Ground-state bootstrap of two coupled Kerr oscillators with one-photon driving

Bosonic modes a and b have, with no cut-off on the number of quanta,
  H = a†²a² − 3a†a + (a† + a) + 0.5b†²b² − b†b − 0.25(a†b + b†a).
Bound its lowest eigenvalue E₀ on both sides.

Bounds, including derived ones, are rounded outwards (lower ones down, upper ones up). Widths and growth factors come from the printed numbers.

Means are taken in a ground state, averaged over complex conjugation, so they are real. The equations of motion are
  [a, H] = 2a†a² − 3a − 0.25b + 1
  [b, H] = b†b² − 0.25a − b
Stationarity, ⟨[O, H]⟩ = 0, gives
  O = a: 2⟨a†a²⟩ − 3⟨a⟩ − 0.25⟨b⟩ + 1 = 0
  O = b: ⟨b†b²⟩ − 0.25⟨a⟩ − ⟨b⟩ = 0
  O = a²: 4⟨a†a³⟩ − 4⟨a²⟩ − 0.5⟨ab⟩ + 2⟨a⟩ = 0
  O = a†b: −2⟨a†b†a²⟩ + ⟨b†²ab⟩ − 0.25⟨a†a⟩ + 2⟨b†a⟩ + 0.25⟨b†b⟩ − ⟨b⟩ = 0
  O = ab: 2⟨a†a²b⟩ + ⟨b†ab²⟩ − 0.25⟨a²⟩ − 4⟨ab⟩ − 0.25⟨b²⟩ + ⟨b⟩ = 0
No operator lowers the ground energy, so ⟨O†[H, O]⟩ ≥ 0:
  O = a: −2⟨a†²a²⟩ + 3⟨a†a⟩ + 0.25⟨b†a⟩ − ⟨a⟩ ≥ 0
  O = a†: 2⟨a†²a²⟩ + ⟨a†a⟩ − 0.25⟨b†a⟩ + ⟨a⟩ − 3 ≥ 0
  O = b: −⟨b†²b²⟩ + 0.25⟨b†a⟩ + ⟨b†b⟩ ≥ 0
  O = b†: ⟨b†²b²⟩ − 0.25⟨b†a⟩ + ⟨b†b⟩ − 1 ≥ 0
  O = a†a: 0.25⟨b†a⟩ − ⟨a⟩ ≥ 0
  O = a†b: 2⟨a†²b†a²b⟩ − ⟨a†b†²ab²⟩ + 0.25⟨a†b†a²⟩ + 2⟨a†b†ab⟩ − 0.25⟨b†²ab⟩ − ⟨b†²b²⟩ + ⟨b†ab⟩ + 0.25⟨b†a⟩ − 2⟨b†b⟩ ≥ 0

For a short certificate, H equals −7.9 + v†Gv, where the positive pivots of G's Gaussian elimination show that it is a sum of squares:
  v = (b†b, a†a, b, a, b†, a†, 1), G = [0.5, 0, −0.1253, 0.0417, 0.1253, −0.0417, −0.8536; 0, 1, 0.1108, −0.3778, −0.1108, 0.3778, −2.328; −0.1253, 0.1108, 0.13997, −0.1764, 0, −0.00724, −0.1482; 0.0417, −0.3778, −0.1764, 0.4316, 0.00724, 0, 1.213; 0.1253, −0.1108, 0, 0.00724, 0.06723, −0.0736, 0.0229; −0.0417, 0.3778, −0.00724, 0, −0.0736, 0.2244, −0.5908; −0.8536, −2.328, −0.1482, 1.213, 0.0229, −0.5908, 7.60837], pivots ≈ 0.50, 1.0, 0.096, 0.13, 0.0027, 0.0028, 0.030
So E₀ ≥ −7.9.

By themselves, squares O†O with O above degree 2 add nothing, since their leading terms can't cancel. They count in the rows that impose both ⟨O†O⟩ ≥ 0 and ⟨O†[H, O]⟩ ≥ 0. The table has the least and greatest ⟨H⟩ that the constraints allow, for all O up to a degree, from exactly checked semidefinite duals. The width between them is relative to 1.58, the best upper bound's gain over the best coherent state, whose energy is about −6.092.

constraints | free moments | lower | upper | width | seconds
squares only | 37 | −7.698 | none | — | 0.05
both, degree 2 | 51 | −7.697 | −4.84 | 1.8 | 0.1
both, degree 3 | 120 | −7.67631 | −7.650 | 0.017 | 2
both, degree 4 | 228 | −7.67603922 | −7.67603864 | 3.7×10⁻⁷ | 29

A trial state with 30 oscillator states a mode gives E₀ ≤ −7.67603921. With constraints left out at degree 3, each bound's distance from the opposite end of the best interval, [−7.67603922, −7.67603921], grows by the factor in brackets:

restriction | lower | upper
O above degree 2 only annihilates | −7.689 (×48) | −5.10 (×99)
O above degree 2 has at most one creation operator | −7.6852 (×34) | −5.99 (×65)
no O above degree 2 mixes modes | −7.6800 (×15) | −7.49 (×7.1)
⟨O†[H, O]⟩ ≥ 0 only to degree 2, stationarity kept | −7.6820 (×22) | −6.25 (×55)
⟨O†O⟩ only to degree 2 | −7.688 (×44) | −7.57 (×4.1)

With ⟨H⟩ at most the trial state's energy, the constraints bound other means, beside uncertified values.

mean of | certified at degree 3 | an optimum with squares only
a†a | [2.3230, 2.3244] | 2.32
b†b | [1.6915, 1.6956] | 1.70
a†²a² | [3.7071, 3.7124] | 3.69
a† + a | [−2.7142, −2.7119] | −2.70
a†² + a² | [2.5301, 2.5324] | 2.47
a†b + b†a | [3.1983, 3.2077] | 3.15
a†b† + ab | [2.5930, 2.6024] | 2.48
a†b†ab | [3.8259, 3.8356] | 3.84

The best coherent state, rounded to a = −1.4 and b = −1.1, gives E₀ ≤ −6.086. On the Fock states |1, 2⟩, |2, 1⟩, |2, 2⟩, |3, 1⟩, |3, 2⟩,
  H = [−4, −0.5, √2, 0, 0; −0.5, −5, 0, √3, 0; √2, 0, −5, −0.25√6, √3; 0, √3, −0.25√6, −4, 0; 0, 0, √3, 0, −4],
and the vector (−0.55, −0.57, 1, 0.52, −0.56) gives E₀ ≤ −7.07. The ratio ⟨a†²a²⟩/⟨a†a⟩² is in [0.6861, 0.6880], so the number distribution is narrower than Poisson's. The variance of a + a† is in [0.809, 0.827], below the vacuum's 1. The covariance of a†a and b†b is negative, in [−0.116, −0.093].